Using the spin of an open shell in a 2-RDM bound: 5 electrons in 6 orbitals of H₂B···H···C≡CH with H1 1.56 Å from B and 1.17 Å from C5

The reacting complex H₂B···H···C≡CH, with H1 1.56 Å from B and 1.17 Å from C5, in a straight line. Bond lengths in Å: B–H3 1.16. We keep 5 electrons in 6 localized ROHF/6-31G* orbitals of the doublet, and freeze the other 16. Filled in the mean field: 1 = σ(H1–C5), 2 = σ(B–H3). Half filled: 3 = sp(B) − sp(C5). Empty: 4 = p(B), 5 = σ*(B–H3), 6 = σ*(B–H1–C5).

H = Σ h_pq E_pq + ½ Σ (pq|rs)(E_pq E_rs − δ_qr E_ps), where E_pq = a_p†a_q + b_p†b_q, and a and b annihilate up and down electrons. Our bounds are for this finite model, defined by these rounded integrals, with h_pq = h_qp, (pq|rs) = (qp|rs) = (rs|pq) and all others zero. Repulsion integrals under 8 were replaced by their mean field. All energies are in millihartree.
h11 = −2173, h22 = −2047, h33 = −1776, h44 = −1596, h55 = −1211, h66 = −1231, h12 = −42, h13 = −88, h15 = −16, h16 = 126, h23 = −69, h25 = −72, h26 = −25, h35 = −34, h36 = 15, h56 = −34
(11|11) = 647, (11|22) = 222, (11|33) = 392, (11|44) = 259, (11|55) = 230, (11|66) = 620, (22|22) = 639, (22|33) = 362, (22|44) = 412, (22|55) = 588, (22|66) = 266, (33|33) = 485, (33|44) = 408, (33|55) = 376, (33|66) = 431, (44|44) = 481, (44|55) = 416, (44|66) = 308, (55|55) = 589, (55|66) = 276, (66|66) = 665
(13|13) = 69, (16|16) = 138, (23|23) = 28, (24|24) = 38, (25|25) = 133, (34|34) = 35, (35|35) = 29, (36|36) = 74, (45|45) = 28, (46|46) = 10
(11|13) = −68, (11|16) = −42, (11|23) = 32, (11|25) = 28, (11|35) = −9, (11|36) = −101, (11|56) = 10, (22|13) = 52, (22|15) = 8, (22|16) = −15, (22|23) = −30, (22|25) = −45, (22|26) = 10, (22|35) = 40, (22|36) = 72, (33|12) = 9, (33|13) = 53, (33|16) = −28, (33|23) = 34, (33|25) = 61, (33|26) = 14, (33|35) = −10, (33|36) = 41, (44|13) = 62, (44|16) = −22, (44|23) = 12, (44|25) = 71, (44|26) = 13, (44|36) = 77, (55|13) = 55, (55|16) = −16, (55|23) = −29, (55|25) = −54, (55|35) = 28, (55|36) = 74, (66|13) = −25, (66|16) = −93, (66|23) = 34, (66|25) = 41, (66|35) = −11, (66|36) = −76, (66|56) = 8
(13|16) = −54, (13|25) = 13, (13|36) = 53, (14|34) = 10, (16|36) = −13, (23|25) = 28, (23|26) = 11, (24|34) = 18, (24|45) = 28, (24|46) = 10, (25|35) = −26, (25|36) = 19, (34|45) = 11, (34|46) = 16, (35|56) = 12

How cheaply can we narrow the window on the energy E of the lowest doublet, and how much comes from its spin alone? The variational 2-RDM (two-electron reduced density matrix) lower bound, or bootstrap, is a semidefinite program. Its unknowns are the one- and two-body moments (expectation values), and it minimizes ⟨H⟩ under conditions that the true state meets. The moments that it finds, the minimizer, need not be those of any state. They can be taken real, and averaged over spin rotations and the changes of orbitals' signs that leave H unchanged. For an open shell, averaging over rotations makes the program smaller but the bound weaker. We start with the sum rules ⟨N⟩ = 5, ⟨E_pq N⟩ = 5⟨E_pq⟩ and ⟨S²⟩ = ¾, and with ⟨O†O⟩ ≥ 0 for every O that removes two electrons (the P condition), adds two (Q) or moves one (G). Our plan from the start is to take the state with Sz = S in place of the average over rotations. In the first step we compare that with some cheap conditions, and then we set a target for the gap. At each later step we try further conditions, going on to larger ones, up to a limit, if none gains much. We shortlist them by their results, and from that list keep the cheapest that meets the target, or else the cheapest that gains at least three quarters as much as the best.

For orbital 1, say, α1 = a1†a1, β1 = b1†b1, α1′ = 1 − α1, n1 = E11, m1 = 2 − n1, q1 = n1 − 1, S1 is its spin, and s1 and d1 project on single and double occupation. A configuration lists the number of electrons in each orbital. The upper bound comes from a trial state, here the lowest doublet eigenvector, at −6661.089. Its main configurations, with their weights rounded down, are 221000 97.8%, 201020 0.60%, 021002 0.44%, 121001 0.42%, 210200 0.17%, 201200 0.13%. Numbers are computed in floating point unless they are called proved. Proved bounds are rounded outwards. Unproved energies and gains can be off by 1 in their last digit, as we round them so that they add up. Working uses the printed numbers, an expectation value given without working uses the unrounded moments, and a 0 may be a small number rounded.

Step 1. P, Q and G give −6665.471, which leaves a gap of 4.382. We show a few of the moments, rounded, in units of 10⁻⁴. We mostly pick ones that differ a lot from the trial state's, or that a test below depends on.
moment | meaning | trial state | minimizer
n4 | electrons in p(B) | 65 | 246
q3 | excess electrons in orbital 3 | −1 | −164
m1n6 | holes in σ(H1–C5) times electrons in σ*(B–H1–C5) | 250 | 316
q3n6 | excess electrons in orbital 3 times electrons in σ*(B–H1–C5) | 10 | −52
S4·S5 | spin correlation of p(B) and σ*(B–H3) | 0 | 14
S4·S6 | spin correlation of p(B) and σ*(B–H1–C5) | 0 | 22
E61 | an electron from σ(H1–C5) to σ*(B–H1–C5) | −53 | −49
Against the trial state, the minimizer changes the terms of H that move no electrons by +7.09. Among the others, it saves most on moving an electron from σ(H1–C5) to σ*(B–H1–C5) (−2.21), then a pair from σ(H1–C5) to σ*(B–H1–C5) (−1.44), then a pair from σ(B–H3) to p(B) (−1.19).

In this step we search separately for inequalities that involve the total spin, and reserve up to two numbered tests for them, even if other kinds of test promise more. To find the other numbered tests, we scan thousands of simple inequalities and equations at the minimizer, and pick a few that it breaks, favouring short ones with a large estimated gain.

(1) While p(B) holds one electron, the other orbitals have spin 0 or 1, to make ½ in all. Then S4·S = ½(S² + S4² − (S − S4)²) is ¾ or −¼. So S4·S ≤ ¾ s4.
⟨S4·S⟩ = ⟨¾ s4 + S1·S4 + S2·S4 + S3·S4 + S4·S5 + S4·S6⟩ = ¾(98) + 10 + 2 + 10 + 14 + 22 = 131.5
⟨¾ s4 − S4·S⟩ = ¾(98) − 131.5 = −58, which is impossible. The trial state gives 0.

(2) Let T = S2 + S4, the spin of σ(B–H3) and p(B), and R = S − T. They must couple to spin ½, so T·S = ½(S² + T² − R²) is 0 if T² = 0, and otherwise has these ranges: T² = ¾, −¼ to ¾; T² = 2, −½ to 1. So T² − T·S ≥ 0.
⟨T·R⟩ = ⟨S1·S2 + S2·S3 + S2·S5 + S2·S6 + S1·S4 + S3·S4 + S4·S5 + S4·S6⟩ = 0 + 7 + (−3) + 2 + 10 + 10 + 14 + 22 = 62
With T·S = T² + T·R, ⟨T² − T·S⟩ = ⟨−T·R⟩ = −62, which is impossible. The trial state gives 2.2.

(3) X = α3 + α6 − α1′ takes integer values, so X(X − 1) ≥ 0.
⟨½X(X − 1)⟩ = ⟨α1′ − α1′α3 − α1′α6 + α3α6⟩ = 94 − 58 − 78 + 16 = −26, which is impossible. The trial state gives 0.6.

Erdahl's T1 condition is ⟨O†O + OO†⟩ ≥ 0 for any sum O of products of three annihilators. The three-body terms cancel. T2 is like T1, but for products of a creator followed by two annihilators. T2′ extends T2 by letting each of its two squares add its own single annihilators, on any of the same orbitals, to O. Braces limit O to some orbitals. Three sets in braces give the orbitals for each of O's three factors. Doublet or quartet limits O to that spin. We can ask that a few orbitals have a positive reduced density matrix, with only the electron numbers and spins that the other orbitals can complete. Its higher moments are new unknowns, shared with any other condition on those orbitals.
A condition's cost is its number of Lagrange multipliers: one for an equation or inequality, and r(r + 1)/2 for each spin block with r rows, which makes 2034 for P, Q and G. Its least eigenvalue is that of its matrix at the current minimizer, in the moments' units, with a row for each distinct product of operators. Its gain is the rise in the bound when we add it and solve again. A density matrix has a row for each allowed state. Higher moments are chosen to make the least eigenvalue as large as possible, even where kept conditions share them.
Instead of averaging over rotations, we can take the member |ψ⟩ of the multiplet with Sz = S. Its up and down moments are then separate unknowns, the sum rules say that N↑ − 3, N↓ − 2 and S₊ = Σ a_p†b_p annihilate it, and each block has one change in Sz instead of one spin.
To search for good orbitals for a type of condition, we estimate the gains of many choices, solve with up to three of the most promising, and list the best. Other candidates may just take the orbitals of a numbered test. In all we solve with 18 conditions, and list 11.
condition | cost | least eigenvalue | gain
(1) alone | 1 | – | 0.309
(2) alone | 1 | – | 0.420
(3) alone | 1 | – | 0.459
(1) for every choice of orbitals | 6 | – | 0.679
(2) for every choice of orbitals | 15 | – | 0.908
(3) for every choice of orbitals | 20 | – | 0.586
doublet T1 on {4}{2,3}{2,3,5} | 36 | −33 | 0.562
density matrix of {1,3,6} | 104 | −3.2 | 1.753
T2 on {1,3,6} | 423 | −41 | 1.559
T2′ on {1,3,6} | 606 | −71 | 1.684
P, Q and G for Sz = S | 5772 | – | 3.363
Taking Sz = S gains most in this table, but we put a low cap on the others' cost. Adding all of T1 instead would gain 2.995 at a cost of 2695. As planned, we take Sz = S from now on, and the gap falls to 1.019. We set a target of 0.1.

Step 2.
moment | meaning | trial state | minimizer
s3 | orbital 3 singly occupied | 9950 | 9930
m1m2 | holes in σ(H1–C5) times holes in σ(B–H3) | 4 | 82
m2n5 | holes in σ(B–H3) times electrons in σ*(B–H3) | 267 | 290
α3 − β3 | spin density of orbital 3 | 9894 | 9867
α4 − β4 | spin density of p(B) | 0 | 17

(4) In a doublet, the spins of orbital 3 and σ*(B–H1–C5) are correlated equally along every axis, since 3 S3z S6z − S3·S6 has spin 2, which can't couple ½ to ½.
⟨3 S3z S6z − S3·S6⟩ = ⟨½ α3α6 − ½ β3α6 − ½ α3β6 + a3†b6†b3a6 + ½ β3β6⟩ = ½(50) − ½(44) − ½(49) + 16 + ½(2) = −4.5, which is impossible.

(5) This tests the amplitude for moving a pair from σ(B–H3) to p(B) with the T1 operators u = a2b2a5 and v = a4b4a5, writing (u,v) for ⟨u†v + vu†⟩.
(u,u) = ⟨α2β2α5 + α2′β2′α5′⟩ = ⟨α5 + α2′β2′ − α2′α5 − β2′α5⟩ = 81 + 87 − 79 − 78 = 11
(v,v) = ⟨α4β4α5 + α4′β4′α5′⟩ = ⟨1 − α4 − β4 − α5 + α4β4 + α4α5 + β4α5⟩ = 10000 − 57 − 41 − 81 + 41 + 17 + 9 = 9888
(u,v) = ⟨a4†b4†b2a2⟩ = −406
For O = 20u + v, (O,O) = 400(11) + 9888 + 40(−406) = −1952, which is impossible. The trial state gives 849.

(6) This tests the amplitude for moving an electron from σ(H1–C5) to σ*(B–H1–C5) with the T2 operators u = b3†a3a6, v = b6†a1a6 and w = b1†a1a6.
(u,u) = ⟨α3β3′α6 + α3′β3α6′⟩ = ⟨β3 − α3β3 + α3α6 − β3α6⟩ = 55 − 24 + 50 − 44 = 37
(v,v) = ⟨α1α6β6′ + α1′α6′β6⟩ = ⟨α6 − α1′α6 + α1′β6 − α6β6⟩ = 94 − 66 + 47 − 47 = 28
(w,w) = ⟨α1β1′α6 + α1′β1α6′⟩ = ⟨α1′ − α1′β1′ − α1′α6 + β1′α6⟩ = 66 − 60 − 66 + 89 = 29
(u,v) = ⟨−a3†b6†b3a1⟩ = 36
(u,w) = ⟨−a1†b3†b1a3⟩ = −13
(v,w) = ⟨b6†b1α1′ − b6†b1α6⟩ = −16 − (−16) = 0
For O = 2u − 2v + w, (O,O) = 4(37) + 4(28) + 29 − 8(36) + 4(−13) − 4(0) = −51, which is impossible. The trial state gives 16.6.

Spin-resolved P, Q and G count only the part of O|ψ⟩ whose spin equals its Sz = M ≥ 0. With O′ = [S₊, O] and O″ = [S₊, O′], its squared norm is ⟨O†O⟩ − ⟨O′†O′⟩/(2M + 2) + ⟨O″†O″⟩/(2(2M + 2)(2M + 3)). The quadrupole sum rules say that all two-body operators of spin 2 have zero expectation in a doublet.
We solve with 15 conditions, and list 11.
condition | cost | least eigenvalue | gain
(5) with any coefficients | 3 | −6.1 | 0.066
density matrix of {2,5} | 26 | – | 0.006
T1 on {2,4,5} | 92 | −7.1 | 0.124
T2 on {2,5} | 116 | −1.5 | 0.006
quadrupole sum rules | 120 | – | 0.143
T2′ on {2,5} | 216 | −1.5 | 0.006
T2 on {1,2,5}†{2}{3,5} | 384 | −6.8 | 0.062
T2 on {1,3,6}†{6}{1,3} | 384 | −6.3 | 0.135
spin-resolved Q | 786 | −3.7 | 0.029
spin-resolved P | 786 | −3.4 | 0.048
spin-resolved G | 3294 | −11 | 0.204
We keep spin-resolved G, and the gap falls to 0.815.

Step 3. The unit is now 10⁻⁵.
moment | meaning | trial state | minimizer
q3 | excess electrons in orbital 3 | −12 | −256
m1m2 | holes in σ(H1–C5) times holes in σ(B–H3) | 42 | 703
α3 − β3 | spin density of orbital 3 | 98935 | 98662
α4 − β4 | spin density of p(B) | 0 | 181
E62E53 | electrons from σ(B–H3) to σ*(B–H1–C5) and from orbital 3 to σ*(B–H3) | 967 | 2355

(7) In a doublet, the spins of σ(B–H3) and σ*(B–H3) are correlated equally along every axis, since 3 S2z S5z − S2·S5 has spin 2, which can't couple ½ to ½.
⟨3 S2z S5z − S2·S5⟩ = ⟨−½ α2′α5 + ½ β2′α5 + ½ α2′β5 + a2†b5†b2a5 − ½ β2′β5⟩ = −½(767) + ½(774) + ½(637) + 11 − ½(691) = −12.5, which is impossible.

We solve with 9 conditions, and list 7.
condition | cost | least eigenvalue | gain
density matrix of {2,5} | 26 | – | 0.002
T2 on {1,3,5}†{2}{5} | 102 | −22 | 0.006
T2 on {2,5} | 116 | −7.5 | 0.002
quadrupole sum rules | 120 | – | 0.149
density matrices of {1,3,6}, {2,3,5} and {2,4,5} | 654 | – | 0.441
spin-resolved Q | 786 | −13 | 0.011
spin-resolved P | 786 | −14 | 0.033
We keep the density matrices of {1,3,6}, {2,3,5} and {2,4,5}, and the gap falls to 0.374.

Step 4.
moment | meaning | trial state | minimizer
d4 | p(B) doubly occupied | 325 | 358
m1m2 | holes in σ(H1–C5) times holes in σ(B–H3) | 42 | 722
α3 − β3 | spin density of orbital 3 | 98935 | 98848
α4 − β4 | spin density of p(B) | 0 | 43
E32E62 | electrons from σ(B–H3) to orbital 3 and from σ(B–H3) to σ*(B–H1–C5) | −485 | −1349
Against the trial state, the minimizer changes the terms of H that move no electrons by +0.78. Among the others, it saves most on moving two electrons from σ(B–H3) to orbital 3 and σ*(B–H1–C5) (−0.19), then two electrons from σ(H1–C5) and orbital 3 to p(B) (−0.15), then two electrons from σ(B–H3) and orbital 3 to σ*(B–H3) and σ*(B–H1–C5) (−0.11).

(8) This tests a diagonal element of T2 on orbital 3 and p(B), with u = b4†b3a4.
(u,u) = ⟨β3α4β4′ + β3′α4′β4⟩ = ⟨β4 + β3α4 − β3β4 − α4β4⟩ = 360 + 43 − 62 − 358 = −17, which is impossible. The trial state gives 0.

(9) In a doublet, the spins of orbital 3 and p(B) are correlated equally along every axis, since S3·S4 − 3 S3z S4z has spin 2, which can't couple ½ to ½.
⟨S3·S4 − 3 S3z S4z⟩ = ⟨−½ α3α4 + ½ β3α4 + ½ α3β4 − a3†b4†b3a4 − ½ β3β4⟩ = −½(140) + ½(43) + ½(135) − 2 − ½(62) = −14, which is impossible.

We solve with 17 conditions, and list 10.
condition | cost | least eigenvalue | gain
density matrix of {3,4} | 26 | – | 0.013
T2 on {4}†{4}{1,3,5} | 102 | −42 | 0.014
T2 on {3,4} | 116 | −18 | 0.011
quadrupole sum rules | 120 | – | 0.077
T2′ on {3,4} | 216 | −18 | 0.011
T1 on {4}{2,3,5}{1,2,3,5} | 504 | −71 | 0.116
T1 on {1,3,4,6} | 620 | −21 | 0.039
spin-resolved Q | 786 | −2.0 | 0.004
spin-resolved P | 786 | −16 | 0.013
T2 on {1,2,4,5,6}†{4}{2,3} | 1040 | −63 | 0.019
We keep T1 on {4}{2,3,5}{1,2,3,5}, and the gap falls to 0.258.

Step 5.
moment | meaning | trial state | minimizer
m1m2 | holes in σ(H1–C5) times holes in σ(B–H3) | 42 | 428
m2n4 | holes in σ(B–H3) times electrons in p(B) | 906 | 968
α3 − β3 | spin density of orbital 3 | 98935 | 98871
α4 − β4 | spin density of p(B) | 0 | 23
E32E62 | electrons from σ(B–H3) to orbital 3 and from σ(B–H3) to σ*(B–H1–C5) | −485 | −1140

(10) X = β3 + α4 + β5 − β2′ takes integer values, so X(X − 1) ≥ 0.
⟨½X(X − 1)⟩ = ⟨β2′ − β2′β3 − β2′α4 − β2′β5 + β3α4 + β3β5 + α4β5⟩ = 1073 − 120 − 340 − 673 + 24 + 21 + 4 = −11, which is impossible. The trial state gives 1.1.

(11) In a doublet, the spins of σ(H1–C5) and p(B) are correlated equally along every axis, since 3 S1z S4z − S1·S4 has spin 2, which can't couple ½ to ½.
⟨3 S1z S4z − S1·S4⟩ = ⟨−½ α1′α4 + ½ β1′α4 + ½ α1′β4 + a1†b4†b1a4 − ½ β1′β4⟩ = −½(44) + ½(60) + ½(51) + 0 − ½(84) = −8.5, which is impossible.

We solve with 22 conditions, and list 12. From a long list like this one we also drop some at random, but never the best of all.
condition | cost | least eigenvalue | gain
(10) alone | 1 | – | 0.004
T2 on {3,4} | 116 | −7.8 | 0.002
quadrupole sum rules | 120 | – | 0.047
density matrix of {2,5,6} | 218 | – | 0.013
T2 on {2,5}†{1}{2,3,6} | 384 | −16 | 0.005
spin-resolved Q | 786 | −3.3 | 0.001
spin-resolved P | 786 | −6.0 | 0.007
density matrices of {1,2,4}, {1,3,4}, {2,4,6} and {2,5,6} | 872 | – | 0.027
T1 on {1,2,3,5,6} | 2660 | −40 | 0.076
T2 on {1,2,3,6} | 8432 | −37 | 0.040
all of T1 | 8610 | −42 | 0.165
T2 on {2,3,5,6}†{1,2,5,6}{1,2,3,5,6} | 20272 | −72 | 0.159
We keep all of T1, and the gap falls to 0.093.

That meets the target. All three spin-resolved conditions and the quadrupole sum rules, in place of our additions, would leave 0.613. Leaving out each addition in turn would lose 0.010, 0.096, 0.000 and 0.165. So T1 on {4}{2,3,5}{1,2,3,5}, the costliest that the target can spare, could now be dropped, which would save 504 and leave a gap of 0.093. For comparison, P, Q and G for Sz = S would leave 0.229 with all of T1 at a cost of 8610, or 0.004 with all of T2′ at a cost of 109632.

For the conditions that we kept, the Lagrange multipliers write H as a constant plus terms with nonnegative expectation values (a sum-of-squares certificate, too long to print). Rounding them and the trial state, checking in exact arithmetic and rounding the result outwards proves −6661.182 ≤ E ≤ −6661.088.
Evaluating the certificate in the trial state shows where the remaining gap is, rounded so as to add up: 0.008 in P, 0.002 in G, 0.030 in spin-resolved G, 0.016 in the density matrices of {1,3,6}, {2,3,5} and {2,4,5} and 0.037 in all of T1. The other conditions have under 0.001 each.